The transverse-field Ising model on a rectified pentagonal prism, at Γ = 1.5

With Pauli matrices on 15 sites, H = C − Γ Σ Xᵢ and C = Σ J ZᵢZⱼ over 30 bonds:
J = 1 on 1–7, 2–3, 2–5, 4–10, 4–12, 6–7, 8–14, 9–11, 11–13, 14–15
J = −1 on the path 7–8–…–14, 1–2, 1–3, 1–15, 2–6, 3–4, 3–12, 4–5, 5–6, 5–10, 6–8, 7–15, 9–14, 13–15
Bound the lowest energy E₀.

Bounds are rounded outwards (lower ones down, upper ones up), and the values g(b) are rounded down before they are summed. Errors come from the printed bounds.

C is least, −10, in 2008 configurations, such as {1,2,4,6} down, which frustrates 1–3, 1–15, 3–4, 4–5, 5–6, 6–8, 8–14, 9–11, 11–13, 14–15. So −10 − 15×1.5 = −32.5 ≤ E₀ ≤ −22.5, the energy with every X = 1. Give each site half of its bonds' energy, of size at most ½Σ|J|. Xᵢ anticommutes with that, so E₀ ≥ −15×√(1.5² + 2²) ≥ −37.500. That ignores frustration. Sharing out only 0.25C, and bounding the rest by C's minimum, E₀ ≥ −0.75×10 − 15×√(1.5² + 0.5²) ≥ −31.218.

No off-diagonal element is positive, so E₀ ≥ min Hψ/ψ over configurations, for any ψ > 0 (Barta). Take ψ = r^(C/2) with r = 0.784. If flipping site i raises C by 2bᵢ, then Hψ/ψ = Σ g(bᵢ) with g(b) = −b/2 − 1.5×0.784ᵇ, which is at least −2.567 at b = 4, −1.922 at 2, −1.5 at 0, −1.441 at −2, −1.971 at −4. The worst configuration at each value of C:
C | configurations | down spins of the worst | Hψ/ψ
−10 | 2008 | {1,2,4,6} | 4g(4) + 2g(2) + 9g(0) ≥ −27.612
−6 | 5680 | {4,6,7,8} | 3g(4) + 3g(2) + 6g(0) + 3g(−2) ≥ −26.79
−2 | 9680 | {1,4,6} | 3g(4) + 2g(2) + 5g(0) + 4g(−2) + g(−4) ≥ −26.78
2 | 7920 | {1,4,6,7,8} | 2g(4) + 3g(2) + 3g(0) + 5g(−2) + 2g(−4) ≥ −26.547
6 | 5120 | {1,4,6,7} | 2g(4) + 2g(2) + 3g(0) + 4g(−2) + 4g(−4) ≥ −27.126
10 | 1680 | {1,4,6,7,9} | g(4) + 3g(2) + g(0) + 5g(−2) + 5g(−4) ≥ −26.893
14 | 560 | {1,4,6,7,10,11,12} | g(4) + 2g(2) + g(0) + 4g(−2) + 7g(−4) ≥ −27.472
18 | 80 | {1,4,6,7,8,10,12} | 2g(2) + g(0) + 4g(−2) + 8g(−4) ≥ −26.876
22 | 40 | {1,4,6,7,10,12} | 3g(0) + 2g(−2) + 10g(−4) ≥ −27.092
So Barta's bound is E₀ ≥ −27.612.

The eigenvector certifies −26.28075 ≤ E₀ ≤ −26.28074. It has mean X ≈ 0.88, and weight ≈ 0.43 on the 2008 minima of C. Optimized Barta and Rayleigh bounds, with sizes counted after symmetry, and errors from that upper end relative to the 3.78074 that it gains below −22.5:
  log ψ ∝ C (1 parameter): −27.598 (35%) and −26.224 (1.5%)
  a weight per bond (3 parameters): −27.598 (35%) and −26.224 (1.5%)
  + ZᵢZⱼ at distance 2 (9 parameters): −26.640 (9.5%) and −26.2770 (0.099%)
  + all ZᵢZⱼ (12 parameters): −26.590 (8.2%) and −26.2788 (0.051%)
  + any function of each bᵢ (16 parameters, 0.2 s): −26.363 (2.2%) and −26.2804 (<0.01%)
Minimizing ⟨H⟩ subject only to ⟨O†O⟩ ≥ 0 needs no enumeration. It gives −26.687 (11%; 38 moments) with O spanned by 1 and single Paulis, −26.687 (11%; 112 moments) with bond ZZ too and −26.303 (0.59%; 981 moments, 2 s) with all bond strings.

The two simple lower bounds at other fields, each retuned, with wC shared out among the sites and the rest bounded by C's minimum:
Γ | w | anticommutation ≥ | r | Barta ≥ | E₀ ≤
0.25 | 0.05 | −13.54 | 0.53 | −12.47 | −11.98
1 | 0.2 | −24.16 | 0.726 | −21.17 | −19.94
3 | 0.55 | −52.43 | 0.8672 | −48.30 | −47.16
10 | 1 | −152.98 | 0.9533 | −151.22 | −150.71